The hyperfine ground state of a quantum dot with 18 nuclei

A spin 1/2, S₁, has H = Σ A S₁·I (model values, MHz) with 1 × ¹¹⁵In (I = 9/2, A = 60), 1 × ¹¹⁵In (I = 9/2, A = 50), 4 × ²⁷Al (I = 5/2, A = 40), 4 × ⁷¹Ga (I = 3/2, A = 10), 4 × ⁷⁵As (I = 3/2, A = 4) and 4 × ⁷⁵As (I = 3/2, A = 2). Bound the lowest energy E₀.

Bounds are rounded outwards (lower ones down, upper ones up), term by term in the sums for δ. Errors come from the printed bounds.

E₀ is at least the sum of the minima of H's parts, and for spins a ≤ b a dot product lies between −a(b+1) and ab. Nucleus by nucleus, E₀ ≥ −60×(1/2)×(9/2 + 1) − 50×(1/2)×(9/2 + 1) − 4×40×(1/2)×(5/2 + 1) − 4×10×(1/2)×(3/2 + 1) − 4×4×(1/2)×(3/2 + 1) − 4×2×(1/2)×(3/2 + 1) = −662.5.

Call the groups' total spins S₂ to S₇. A star of bonds has no sign problem, so by Perron–Frobenius the ground state has each at its largest size, K = 9/2 for S₂, 9/2 for S₃, 4×5/2 = 10 for S₄, 4×3/2 = 6 for S₅, 4×3/2 = 6 for S₆ and 4×3/2 = 6 for S₇. Lieb–Mattis gives its total spin, S = |9/2 + 9/2 + 10 + 6 + 6 + 6 − 1/2| = 73/2. The collinear state gives E₀ ≤ −(1/2)×(60×9/2 + 50×9/2 + 40×10 + 10×6 + 4×6 + 2×6) = −495.5, and group by group E₀ ≥ −60×(1/2)×(9/2 + 1) − 50×(1/2)×(9/2 + 1) − 40×(1/2)×(10 + 1) − 10×(1/2)×(6 + 1) − 4×(1/2)×(6 + 1) − 2×(1/2)×(6 + 1) = −578.5.

Slice the couplings into nested layers, each with one coupling to a sum of spins S(…):
  10 S₁·S₂ ≥ −10×(1/2)×(9/2 + 1) = −27.5
  10 S₁·S(2,3) ≥ −10×(1/2)×(9 + 1) = −50
  30 S₁·S(2,3,4) ≥ −30×(1/2)×(19 + 1) = −300
  6 S₁·S(2,3,4,5) ≥ −6×(1/2)×(25 + 1) = −78
  2 S₁·S(2…6) ≥ −2×(1/2)×(31 + 1) = −32
  2 S₁·S(2…7) ≥ −2×(1/2)×(37 + 1) = −38
So E₀ ≥ −525.5.

For spin 1/2 and A > 0 the ground state has every group up and the central spin down, mixed with single flip-flops. Its energy is −ΣAK/2 − δ, where the secular equation reads δ = Σ A²K/(2ΣAK + 2δ − A). Here 2ΣAK = 1982 and A²K = 60²×9/2 = 16200, 50²×9/2 = 11250, 40²×10 = 16000, 10²×6 = 600, 4²×6 = 96, 2²×6 = 24. The right side falls with δ, so upper and lower bounds alternate, starting from half the largest A:
  δ ≤ 30 gives δ ≥ 16200/1982 + 11250/1992 + 16000/2002 + 600/2032 + 96/2038 + 24/2040 ≥ 8.17 + 5.64 + 7.99 + 0.29 + 0.04 + 0.01 = 22.14
  δ ≥ 22.14 gives δ ≤ 16200/1966.28 + 11250/1976.28 + 16000/1986.28 + 600/2016.28 + 96/2022.28 + 24/2024.28 ≤ 8.24 + 5.7 + 8.06 + 0.3 + 0.05 + 0.02 = 22.37
  δ ≤ 22.37 gives δ ≥ 16200/1966.74 + 11250/1976.74 + 16000/1986.74 + 600/2016.74 + 96/2022.74 + 24/2024.74 ≥ 8.236 + 5.691 + 8.053 + 0.297 + 0.047 + 0.011 = 22.335
  δ ≥ 22.335 gives δ ≤ 16200/1966.67 + 11250/1976.67 + 16000/1986.67 + 600/2016.67 + 96/2022.67 + 24/2024.67 ≤ 8.238 + 5.692 + 8.054 + 0.298 + 0.048 + 0.012 = 22.342
So E₀ ≥ −(1982/4 + 22.342) = −517.842, and E₀ ≤ −517.835.

From above, couple spins of sizes a and b to c (a ⊗ b → c), step by step. In a coupled state Sᵢ acts as gᵢS(X) (projection theorem), with g = 1 at first. Joining X to Y adds the energy G times the product S(X)·S(Y), where G = Σ A gᵢgⱼ over the bonds between them:
  Align S(2,3,4) to 19: g = 9/38 for spin 9/2 and 10/19 for spin 10.
  Align S(5,6,7) to 18: g = 1/3.
  S₁ with S(2,3,4), 1/2 ⊗ 19 → 37/2: product (360.75 − 0.75 − 380)/2 = −10, G = 60×(9/38) + 50×(9/38) + 40×(10/19) = 895/19, energy −8950/19; g scales by (0.75 − 10)/360.75 = −1/39 and 40/39.
  S(1,2,3,4) with S(5,6,7), 37/2 ⊗ 18 → 73/2: product (1368.75 − 360.75 − 342)/2 = 333, G = 10×(−1/39)×(1/3) + 4×(−1/39)×(1/3) + 2×(−1/39)×(1/3) = −16/117, energy −592/13.
So E₀ ≤ −8950/19 − 592/13 < −516.59, with S = 73/2.

Diagonalizing 7 states certifies −517.8391 ≤ E₀ ≤ −517.8390 MHz. Measured from the upper end, and relative to the 22.339 that it gains below the collinear state, the errors are 648% for nuclei, 272% for groups, 34% for layers, 0.013% for δ's lower bound on E₀ and 5.6% for the coupled state. At total Sᶻ = 73/2, ⟨Sᶻ⟩ ≈ −0.478 for S₁, 4.492 for S₂, 4.494 for S₃, 9.992 for S₄, 6.000 for S₅, 6.000 for S₆ and 6.000 for S₇.